A static Holstein distortion of the extended Hubbard model on the chain at n = 1/2

Spin-½ electrons move on an infinite one-dimensional lattice with sites A and B in each cell. Each cell's bonds, with the far end's cell offset in brackets, are A–B, B–A(1). Each site has two bonds.

  H = Σ_bonds [−t T_ij + V n_i n_j] + Σ_sites U d_i,

with T_ij = Σ_σ (c†_iσ c_jσ + h.c.), n_i = n_i↑ + n_i↓ and d_i = n_i↑ n_i↓. Here t = 1, V = 1.5 and U = 2. There are n = 1/2 electrons per site, or 1 per cell, and e is the ground-state energy per site. A static distortion adds u n_i to H on A, and subtracts it on B, at an elastic cost Ku² per site, with |u| ≤ 4. For which K does the minimum of Φ = e(u) + Ku² provably lie at u ≠ 0, and where?

Bounds on e, Φ and |u| are rounded outwards (lower ones down, upper ones up), and the limits on K down. Gaps come from the printed numbers.

Lower bounds come from Anderson's argument. In a symmetry-averaged state equivalent terms have equal means, so one cell of H − μ Σ n_i has the same mean as any cluster operator h with the same total coefficient for each type of term. That mean is at least the lowest level of h over all particle numbers. All sites are equivalent. At u ≠ 0 only the symmetries that keep the distortion count, so some types split. The coefficients are optimized on the sites A0 B0 A1 B1, and then on A0 B0 A1 B1 A2 B2 A3, there with T_ij and S_i·S_j allowed on further pairs (S_i the spin at i), in 1 s a point. Sites are named by position, so B1 is site B of cell 1. Upper bounds are from matrix-product states of bond dimension up to 56. The gap between the two is given relative to the energy 0.9805 that the undistorted trial state gains over uncorrelated sites, filled at random so as to minimize just the on-site terms. At u = 0 these have energy 0.3750.

At u = 0, with sites numbered from 1 as listed, the coefficients on four sites, at μ = 0, round to
  h = −0.99(T_12 + T_34)/2 − 1.01 T_23 − 0.31(d_1 + d_4)/2 + 4.31(d_2 + d_3)/2 + 1.51(n_1 n_2 + n_3 n_4)/2 + 1.49 n_2 n_3 − 0.07(n_1 + n_4)/2 + 0.07(n_2 + n_3)/2.
With 0, 1, 2, … electrons the lowest levels are about 0.00, −1.19, −1.448, −1.39, −1.399, −0.20, 2.32, 8.27, 16.00. The proved minimum gives e ≥ −1.4482/2 = −0.7241.

At u = 2, the coefficients on four sites, at μ = −1.2, round to
  h = −0.28 T_12 − 0.94 T_23 − 0.78 T_34 − 0.48 d_1 + 2.48 d_3 + 1.93 d_2 + 0.07 d_4 − 0.03 n_1 n_2 + 1.69 n_2 n_3 + 1.34 n_3 n_4 + 0.37 n_1 + 2.83 n_3 − 0.71 n_2 − 0.09 n_4.
The levels are about 0.00, −1.04, −1.269, −1.256, −1.18, −1.03, 0.10, 9.24, 20.80. The proved minimum gives e ≥ [−1.2692 − 1.2]/2 = −1.2346.

The table's other lower bounds, including all those on 7 sites, come from separate certificates that are not shown. Unless stated otherwise, what follows uses the better lower bound in each row.
u | lower bound, 4 sites | lower bound, 7 sites | upper bound | gap
0 | −0.7241 | −0.6365 | −0.6055 | 3.2%
0.25 | −0.7349 | −0.6503 | – | –
0.5 | −0.7663 | −0.6883 | −0.6643 | 2.4%
1 | −0.8804 | −0.8194 | −0.8046 | 1.5%
1.5 | −1.0428 | −0.9971 | −0.9881 | 0.92%
2 | −1.2346 | −1.2002 | −1.1945 | 0.58%
2.5 | −1.4442 | −1.4179 | −1.4139 | 0.41%
3 | −1.6649 | −1.6444 | −1.6415 | 0.30%
4 | −2.1259 | −2.1125 | – | –

The lattice distorts if some trial state has Φ below the lower bound at u = 0:
  u = 0.5: (−0.6365 + 0.6643)/0.5² proves it for K < 0.111
  u = 1: (−0.6365 + 0.8046)/1² proves it for K < 0.168
  u = 1.5: (−0.6365 + 0.9881)/1.5² proves it for K < 0.156
  u = 2: (−0.6365 + 1.1945)/2² proves it for K < 0.139
  u = 2.5: (−0.6365 + 1.4139)/2.5² proves it for K < 0.124
  u = 3: (−0.6365 + 1.6415)/3² proves it for K < 0.111
So u ≠ 0 for every K < 0.168. The bound from four sites would reach K < 0.117. If the trial energy at u = 0 were exact, the limit would be 0.235.

A symmetry reverses u, and e is concave in u since H is linear in it. So between grid points e lies above the chords of the lower bounds. At K = 0.13 the best trial state has Φ ≤ −0.9881 + 0.13 × 1.5² ≤ −0.6956.
range of u | slope of the chord | Φ is at least | verdict
0 to 0.25 | −0.0552 | −0.6424 | excluded
0.25 to 0.5 | −0.152 | −0.6558 | excluded
0.5 to 1 | −0.2622 | −0.6894 | excluded
1 to 1.5 | −0.3554 | −0.7070 | possible
1.5 to 2 | −0.4062 | −0.7052 | possible
2 to 2.5 | −0.4354 | −0.6802 | excluded
2.5 to 3 | −0.453 | −0.6054 | excluded
3 to 4 | −0.4681 | −0.4744 | excluded
Solving for the crossings, and rounding outwards, leaves 1.07 ≤ |u| ≤ 1.84.

At K = 0.092, u = 2.5 gives Φ ≤ −0.8389, which leaves 2.11 ≤ |u| ≤ 2.68. At K = 0.3, u = 0 gives Φ ≤ −0.6055, which leaves |u| ≤ 0.62. At K = 0.8, u = 0 gives Φ ≤ −0.6055, which leaves |u| ≤ 0.24.